Boundary terms in a cluster bound for the periodic Anderson model on the zigzag ladder at n = 2

Spin-½ electrons move on an infinite one-dimensional lattice. Each site i also has a second orbital, labelled i′. The bonds are of two types:
  α (first neighbours): j–(j+1), with t = 1
  β (second neighbours): j–(j+2), with t = 0.3
Each site has four bonds.

  H = −Σ_bonds t T_ij + Σ_sites [U₂ d_i′ + ε′ n_i′ − v T_ii′],

with T_ij = Σ_σ (c†_iσ c_jσ + h.c.), n_i = n_i↑ + n_i↓ and d_i = n_i↑ n_i↓. Here U₂ = 8, ε′ = −2 and v = 0.5. There are n = 2 electrons per site, and e is the ground-state energy per site.

Take 3 consecutive sites, numbered 1 to 3. Which equalities between the means of equivalent operators raise its lower bound on e most, starting from equal weights?

Bounds are rounded outwards (lower ones down, upper ones up). Gaps and percentages come from the printed numbers.

Averaging a ground state over the lattice's symmetries keeps its energy and gives equivalent terms equal means. So if a cluster operator h has the same total coefficient, for each type of term, as one cell of H − μ Σ (n_i + n_i′), then e − 2μ = ⟨h⟩, which is at least the lowest level λ of h over all sectors of particle number and Sᶻ. Each bound has its own best μ, and a cluster's means refer to a mixture of the lowest states of h with the right density. The cluster has the bonds α 12 23, β 13. Equal weights give
  h = −(1/6)(T_11′ + T_22′ + T_33′) − 0.5(T_12 + T_23) − 0.3 T_13 + (8/3)(d_1′ + d_2′ + d_3′) − (2/3)(n_1′ + n_2′ + n_3′) − μ[(1/3)(n_1 + n_1′ + n_2 + n_2′ + n_3 + n_3′)],
and e ≥ −3.5451 at μ ≈ 1.04. The largest sector has 400 states. Some of the means that should agree are (uncertified)
  T_11′ 0.484, T_22′ 0.223;
  n_1 1.117, n_2 0.808.

Upper bounds come from trial states. Uncorrelated sites, filled at random so as to minimize just the on-site terms, have energy about −2.2971. A Hartree–Fock state in a doubled cell (local spins up to 0.49 per orbital, hardly any net spin) gives e ≤ −3.3326. Matrix-product states of bond dimension 16, 40 and 100 give e ≤ −3.3233, −3.3303 and −3.3346. A gap is the distance from a lower bound to −3.3346, relative to the energy −2.2971 + 3.3346 = 1.0375 gained over the uncorrelated sites.

If operators F and G are equivalent in the lattice, a multiple of F − G may be added to h, and the best one forces ⟨F⟩ = ⟨G⟩. Below, operators are averaged over the permutations generated by (1 3). We write S_i for the spin at i, X_ij = Σ_σ (c†_iσ c_jσ + h.c.) n_i,−σ, Y_ij = Σ_σ (c†_iσ c_jσ + h.c.)(n_i,−σ − n_j,−σ)² and S_ij = ½ c†_i σ c_j + h.c. (σ being the Pauli matrices). For the five types of operator whose means disagree most, among simple ones on up to three orbitals, imposing just the most violated relation gives
  n_1 n_2′ − n_1′ n_2, with mean 0.311: e ≥ −3.5160;
  n_1 − n_2, with mean 0.309: e ≥ −3.5158;
  Y_11′ − Y_22′, with mean 0.288: e ≥ −3.5173;
  n_1 n_1′ n_2′ − n_1′ n_2 n_2′, with mean 0.285: e ≥ −3.5194;
  n_1 n_1′ − n_2 n_2′, with mean 0.284: e ≥ −3.5215.
Each step below makes such trials and keeps the best, reoptimizing all coefficients.
step | F | G | ⟨F⟩, ⟨G⟩ before | both after | lower bound | its rise as a share of the starting gap
1 | n_1 | n_2 | 1.117, 0.808 | 1.012 | −3.5158 | 14%
2 | n_1 S_2·S_2′ | n_2 S_1·S_1′ | −0.037, −0.322 | −0.117 | −3.4805 | 17%
3 | S_2′·S_12 | S_1′·S_12 | 0.056, −0.046 | 0.034 | −3.4742 | 3.0%
4 | T_11′ | T_22′ | 0.313, 0.246 | 0.275 | −3.4734 | 0.4%
5 | d_1 T_22′ | d_2 T_11′ | 0.102, 0.078 | 0.077 | −3.4732 | 0.1%
6 | n_1′ d_2 | n_2′ d_1 | 0.249, 0.222 | 0.249 | −3.4731 | 0.05%
7 | d_2 S_1·S_2′ | d_1 S_1′·S_2 | 0.008, −0.009 | −0.005 | −3.4729 | 0.1%
8 | S_2·S_2′ | S_1·S_1′ | −0.046, −0.056 | −0.036 | −3.4724 | 0.2%
9 | n_1′ n_2 | n_1 n_2′ | 0.998, 0.994 | 0.997 | −3.4721 | 0.1%
10 | X_2′1 | X_1′2 | 0.048, 0.035 | 0.041 | −3.4716 | 0.2%
11 | X_1′1 | X_2′2 | 0.083, 0.079 | 0.082 | −3.4715 | 0.05%
12 | X_1′2′ | X_2′1′ | −0.011, −0.025 | −0.018 | −3.4714 | 0.05%
13 | n_1 S_1′·S_2′ | n_2 S_1′·S_2′ | −0.467, −0.472 | −0.465 | −3.4714 | 0%

At step 2 the largest mismatch, 0.299 between n_2 T_11′ and n_1 T_22′, would have gained 0.0128, against 0.0353 for the one kept. Steps 2, 3, 5, 6, 7, 8, 9, 10, 11, 12 and 13 bring in operators that h did not contain. Rounded to three decimals, which removes steps 6 and 7, the final certificate, at μ = 1.205, adds to h
  0.223(n_1 − n_2) + 0.002(n_1 S_2·S_2′ − n_2 S_1·S_1′) + 0.015(S_2′·S_12 − S_1′·S_12) + 0.016(T_11′ − T_22′) + 0.001(d_1 T_22′ − d_2 T_11′) + 0.133(S_2·S_2′ − S_1·S_1′) + 0.032(n_1′ n_2 − n_1 n_2′) + 0.081(X_2′1 − X_1′2) + 0.063(X_1′1 − X_2′2) + 0.013(X_1′2′ − X_2′1′) + 0.002(n_1 S_1′·S_2′ − n_2 S_1′·S_2′).
With 0, 1, 2, … electrons the lowest levels are about 0.00, −1.40, −2.81, −3.87, −4.94, −5.882, −5.882, −5.882, −5.881, −5.67, −4.10, −2.46, −0.82. The proved minimum gives e ≥ −5.8821 + 1.205 × 2 = −3.4721. A separate certificate, not shown, has less rounded coefficients, and its own minimum over all particle numbers gives −3.4714.

Optimizing the weights of H's terms imposes 4 relations and gives −3.4753. Whole families (on any orbitals, primed or not), with P_ij = c†_i↑ c†_i↓ c_j↓ c_j↑ + h.c. and R_kij = c†_k↑ c†_k↓ (c_i↓ c_j↑ + c_j↓ c_i↑) + h.c., add to that:
family | more relations | lower bound | share of that gap closed
+ S_i·S_j | 2 | −3.4720 | 2.3%
+ n_k S_i·S_j | 6 | −3.4720 | 2.3%
+ X_ij | 6 | −3.4728 | 1.8%
+ d_k S_i·S_j | 6 | −3.4743 | 0.7%
+ P_ij | 2 | −3.4745 | 0.6%
+ d_i d_j | 2 | −3.4748 | 0.4%
+ n_i d_j | 6 | −3.4749 | 0.3%
+ d_k T_ij | 6 | −3.4751 | 0.1%
+ n_i n_j | 2 | −3.4752 | 0.1%
+ n_k n_i n_j | 2 | −3.4752 | 0.1%
+ the families on up to two orbitals together | 24 | −3.4714 | 2.8%
+ the families on up to three orbitals together | 62 | −3.4712 | 2.9%
The first eight families' largest mismatches at the optimized weights are S_2·S_2′ −0.033 against S_1·S_1′ −0.175; n_1 S_2·S_2′ −0.034 against n_2 S_1·S_1′ −0.177; X_2′1 0.056 against X_1′2 0.000; d_1 S_2·S_2′ 0.006 against d_2 S_1·S_1′ −0.043; P_1′2 0.000 against P_12′ −0.003; d_1′ d_2 0.001 against d_1 d_2′ 0.0003; n_1′ d_2 0.251 against n_2′ d_1 0.226; d_2 T_11′ 0.065 against d_1 T_22′ 0.055.
The families n_k T_ij, Y_ij, R_kij, T_ij, S_k·S_ij and d_i, with 22 relations in all, gain next to nothing alone and have no row. The last row took 4 s from a warm start, and the 13 chosen relations reach 99.7% of its gain over their starting point.

The gap 0.1366 of the best bound splits among the terms of H by the difference of their uncertified means:
term | coefficient per site | mean in the bound | in the best trial state | part of the gap
d_i′ | 8 | 0.0027 | 0.0032 | 0.004
n_i′ | −2 | 0.991 | 0.989 | 0.004
T_ii′ | −0.5 | 0.243 | 0.268 | −0.013
T_ij on α bonds | −1 | 1.388 | 1.248 | 0.140
T_ij on β bonds | −0.3 | 0.005 | −0.001 | 0.002

Result: −3.4712 ≤ e ≤ −3.3346, a gap of 13%. The lower bound comes from adding the families on up to three orbitals together, by a separate certificate that is not shown.